Ground state of a quantum tree with three Dirichlet ends

The wires are CE, EG, BO, JO of length 2; AB, BD, CF, GH, GJ, EO of length 3; BC, GI, JK of length 6. On each, the Hamiltonian is −d²/dx². At an end marked O, ψ = 0. At the vertices A to K, ψ is continuous and its outgoing slopes add up to zero. Bound the lowest level λ₁.

Bounds are rounded outwards (lower ones down, upper ones up), and the tabulated energies are rounded up. Gaps come from the printed bounds.

The total length is 44, and cutting AB, BD, CF, GH, GI or JK would isolate a part from O, so rearrangement onto an interval with one free end gives λ₁ ≥ π²/7744 ≥ 0.00127.

The torsion function w solves −w″ = 1. Its vertex values, named after the vertices, obey Σ(own − neighbour's)/ℓ = Σℓ/2, summed over a vertex's wires, of lengths ℓ:

2A − 2B = 9
−2A + 8B − C − 2D = 42
−B + 6C − 3E − 2F = 33
−2B + 2D = 9
−3C + 8E − 3G = 21
−2C + 2F = 9
−3E + 8G − 2H − I − 2J = 42
−2G + 2H = 9
−G + I = 18
−2G + 6J − K = 33
−J + K = 18

So (A, B, C, D, E, F, G, H, I, J, K) = (7465, 6376, 10984, 7465, 9132, 12073, 11674, 12763, 16030, 7138, 11494)/242.

wire | ℓ | w, with x from the first end | maximum | ∫w | ∫w²
AB | 3 | 7465/242 − x²/2 | 30.85 at A | 88.0 | 2589
BC | 6 | 3188/121 + 747x/121 − x²/2 | 45.39 at C | 233.2 | 9256
BD | 3 | 3188/121 + 3x − x²/2 | 30.85 at D | 88.0 | 2589
CE | 2 | 5492/121 − 342x/121 − x²/2 | 45.39 at C | 83.8 | 3520
CF | 3 | 5492/121 + 3x − x²/2 | 49.89 at F | 145.2 | 7030
EG | 2 | 4566/121 + 1513x/242 − x²/2 | 48.24 at G | 86.6 | 3772
GH | 3 | 5837/121 + 3x − x²/2 | 52.74 at H | 153.7 | 7882
GI | 6 | 5837/121 + 6x − x²/2 | 66.24 at I | 361.4 | 21946
GJ | 3 | 5837/121 − 1149x/242 − x²/2 | 48.24 at G | 118.9 | 4797
JK | 6 | 3569/121 + 6x − x²/2 | 47.50 at K | 249.0 | 10504
BO | 2 | 3188/121 − 1473x/121 − x²/2 | 26.35 at B | 27.0 | 481
EO | 3 | 4566/121 − 2681x/242 − x²/2 | 37.74 at E | 58.9 | 1511
JO | 2 | 3569/121 − 3327x/242 − x²/2 | 29.50 at J | 30.2 | 600

For a positive function, the least value of −w″/w is a lower bound (Barta), so λ₁ ≥ 1/max w ≥ 0.01509. As a trial state, w gives λ₁ ≤ ∫w/∫w² ≈ 1724/76477, at most 0.02255.

Grounding one more vertex (ψ = 0 there) gives a lowest level of at most λ₂. The new torsion function peaks at 64.60 for A, 62.33 for B, 2035/41 for C, 64.60 for D, 275/7 for E, 57.58 for F, 409/14 for G, 43.27 for H, 41.99 for I, 48.85 for J and 60.43 for K. With G grounded it has A = 719/28, B = 593/28, C = 173/7, D = 719/28, E = 333/28, F = 409/14, H = 9/2, I = 18, J = 51/5, K = 141/5 and peaks at F, so Barta gives λ₂ ≥ 0.0342.

With more digits, the energy of w is 1723.90/76476.6 ≈ 0.022542, and its variance is 44/76476.6 − 0.022542² ≈ 6.72×10⁻⁵. Temple's bound is 0.022542 − 6.72×10⁻⁵/(0.0342 − 0.022542), so λ₁ ≥ 0.01677, above Barta's 0.01509. Each further step solves −v″ = w and replaces w by v. The table gives its energy and variance, and Temple's bound both with λ₂ ≥ 0.0342 and with λ₂ ≥ 0.0437, which an exact count of levels proves.

step | upper | variance | lower, with 0.0342 | with 0.0437 | smaller gap/upper | time so far
1 | 0.022542 | 6.72×10⁻⁵ | 0.01677 | 0.01936 | 14% | <1 ms
2 | 0.021816 | 4.52×10⁻⁶ | 0.02145 | 0.02160 | 0.99% | 2 ms
3 | 0.021683 | 8.9×10⁻⁷ | 0.021611 | 0.021642 | 0.19% | 4 ms
4 | 0.02165541 | 1.873×10⁻⁷ | 0.0216404 | 0.0216469 | 0.039% | 7 ms